A Delsarte–Yudin test of the harmonic frame {0, 1, 4} modulo 8 as a ground state of −r on ℂP²

N = 8 pure states of a system with 3 levels act as classical particles. Unit vectors x and y have the distance r = √(1 − |⟨x,y⟩|²). The energy E sums −r over all 28 pairs, and E₀ is its minimum. The candidate is the states with amplitudes ω^(ja)/√3, where ω = exp(2πi/8), a runs over 0, 1, 4, and j = 0, …, 7.

Bounds are rounded outwards (lower ones down, upper ones up). Unlike other decimals, differences from a bound (also as percentages) use its printed value.

Among the a, the differences 1, 2, …, 4 modulo 8 occur 1, 0, 1, 2 times. So |Σ ω^(ja)|² = 1, 5, 1, 1 for j = 1, …, 4, and dividing by 9 gives the squared overlaps.

With t = |⟨x,y⟩|², a pair has f(t) = −(1 − t)^(1/2). The zonal polynomials of ℂP² are P₁ = (3t − 1)/2, P₂ = (10t² − 8t + 1)/3, P₃ = (35t³ − 45t² + 15t − 1)/4, … Decimals are calculated from unrounded values, and then rounded.
t | partners n | f | P₁ | P₂ | P₃
1/9 | 5 | −0.942809 | −1/3 | 19/243 | 29/729
5/9 | 2 | −0.666667 | 1/3 | −29/243 | −101/729
So E/N = ½ Σ n f = −3.02369. The candidate's structure factors S_k = 1 + Σ n P_k are S₁ = 0, S₂ = 280/243, S₃ = 224/243, so it's a 1-design. Any configuration's S_k are sums of squares, and for h = Σ c_k P_k,
2E/N = 8c₀ − h(1) + Σ n (f − h) + Σ_(k≥1) c_k S_k.
A bound needs h ≤ f and c₁, c₂, … ≥ 0.

Interpolating f at its own 1/9, 1/9, 5/9, 5/9 gives Newton coefficients −0.942809, 0.53033, 0.204728, 0.190803, and h = −0.801799 + 0.446859 P₁ + 0.0904931 P₂ + 0.021806 P₃. It proves E₀/N ≥ −3.0859, and misses the candidate by (c₂S₂ + c₃S₃)/2 ≈ 0.0622.

With S₁ = 0 the 7 partners have the mean t = 5/21, so Jensen's inequality suggests a tangent there. At t = 5/21, f = −0.872872 and f′ = 0.572822, so the tangent is h = −0.818317 + 0.381881 P₁. The slack f − h = (t − 5/21)² f⁽²⁾(ξ)/2 is nonnegative, like every derivative of f. Hence E₀/N ≥ (8c₀ − h(1))/2 ≈ (8 × (−0.818317) − (−0.436436))/2, and
−3.0551 ≤ E₀/N ≤ −3.0236.

These bounds differ by 0.0315, which is 14% of the 0.224 saved over random positions. Of the slack, 22.3% comes from t = 1/9 and 77.7% from t = 5/9. The candidate is not a ground state: numerical descent reaches a verified E/N ≤ −3.0534, which is below the candidate's E/N by 0.0297, or 94% of the gap. So −3.0551 ≤ E₀/N ≤ −3.0534.